Ground-state bootstrap of a Kerr oscillator with one- and three-photon driving

A bosonic mode a has, with no cut-off on the number of quanta,
  H = a†²a² − a†a + 3(a† + a) + 0.25(a†³ + a³).
Bound its lowest eigenvalue E₀ on both sides.

Bounds, including derived ones, are rounded outwards (lower ones down, upper ones up). Widths and growth factors come from the printed numbers.

Means are taken in a ground state, averaged over complex conjugation, so they are real. The equation of motion is
  [a, H] = 2a†a² + 0.75a†² − a + 3
For y(m, n) = ⟨a†ᵐaⁿ⟩, stationarity is the recursion
  2(m − n) y(m + 1, n + 1) − 0.75n y(m + 2, n − 1) + 0.75m y(m − 1, n + 2) + (m − n)(m + n − 2) y(m, n) − 0.75n(n − 1) y(m + 1, n − 2) − 3n y(m, n − 1) + 3m y(m − 1, n) + 0.75m(m − 1) y(m − 2, n + 1) − 0.25n(n − 2)(n − 1) y(m, n − 3) + 0.25m(m − 2)(m − 1) y(m − 3, n) = 0
Some of its first cases, as ⟨[O, H]⟩ = 0, are
  O = a: 2⟨a†a²⟩ + 0.75⟨a²⟩ − ⟨a⟩ + 3 = 0
  O = a²: 4⟨a†a³⟩ + 1.5⟨a†a²⟩ + 7.5⟨a⟩ = 0
  O = a†a²: 2⟨a†²a³⟩ − 0.75⟨a⁴⟩ + 1.5⟨a†a³⟩ + ⟨a†a²⟩ − 1.5⟨a²⟩ + 6⟨a†a⟩ = 0
  O = a³: 6⟨a†a⁴⟩ + 2.25⟨a†²a²⟩ + 3⟨a³⟩ + 9⟨a²⟩ + 4.5⟨a†a⟩ + 1.5 = 0
No operator lowers the ground energy, so ⟨O†[H, O]⟩ ≥ 0:
  O = a: −2⟨a†²a²⟩ − 0.75⟨a³⟩ + ⟨a†a⟩ − 3⟨a⟩ ≥ 0
  O = a†: 2⟨a†²a²⟩ + 0.75⟨a³⟩ + 3⟨a†a⟩ + 3⟨a⟩ − 1 ≥ 0
  O = a†a: −2.25⟨a³⟩ − 3⟨a⟩ ≥ 0
  O = a²: −4⟨a†³a³⟩ − 1.5⟨a†a⁴⟩ − 1.5⟨a³⟩ − 6⟨a†a²⟩ ≥ 0
  O = a†²: 4⟨a†³a³⟩ + 1.5⟨a†a⁴⟩ + 24⟨a†²a²⟩ + 4.5⟨a³⟩ + 6⟨a†a²⟩ + 24⟨a†a⟩ + 12⟨a⟩ ≥ 0

By themselves, squares O†O with O above degree 2 add nothing, since their leading terms can't cancel. They count in the rows that impose both ⟨O†O⟩ ≥ 0 and ⟨O†[H, O]⟩ ≥ 0. The table has the least and greatest ⟨H⟩ that the constraints allow, for all O up to a degree, from exactly checked semidefinite duals. The width between them is relative to 0.248, the best upper bound's gain over the best coherent state, whose energy is about −7.907.

constraints | free moments | lower | upper | width | seconds
squares only | 8 | −8.1564 | none | — | 0.009
both, degree 2 | 8 | −8.1564 | −7.913 | 0.98 | 0.02
both, degree 3 | 11 | −8.15535 | −8.15464 | 0.0029 | 0.04
both, degree 4 | 14 | −8.155241532 | −8.155241491 | 1.7×10⁻⁷ | 0.07

A trial state with 70 oscillator states gives E₀ ≤ −8.155241528. With constraints left out at degree 3, each bound's distance from the opposite end of the best interval, [−8.155241532, −8.155241528], grows by the factor in brackets:

restriction | lower | upper
O above degree 2 only annihilates | −8.1563 (×9.8) | −8.140 (×25)
O above degree 2 has at most one creation operator | −8.15588 (×5.9) | −8.1489 (×11)
⟨O†[H, O]⟩ ≥ 0 only to degree 2, stationarity kept | −8.15567 (×4.0) | −8.1525 (×4.6)
⟨O†O⟩ only to degree 2 | −8.1564 (×11) | −8.1483 (×12)

With ⟨H⟩ at most the trial state's energy, the constraints bound other means, beside uncertified values.

mean of | certified at degree 3 | an optimum with squares only
a†a | [2.18695, 2.18721] | 2.19
a†²a² | [4.03744, 4.03817] | 4.03
a† + a | [−2.91465, −2.91450] | −2.91
a†² + a² | [3.88348, 3.88381] | 3.88

The best coherent state, rounded to a = −1.4, gives E₀ ≤ −7.890. The ratio ⟨a†²a²⟩/⟨a†a⟩² is in [0.8439, 0.8444], so the number distribution is narrower than Poisson's. The variance of a + a† is in [0.7621, 0.7640], below the vacuum's 1.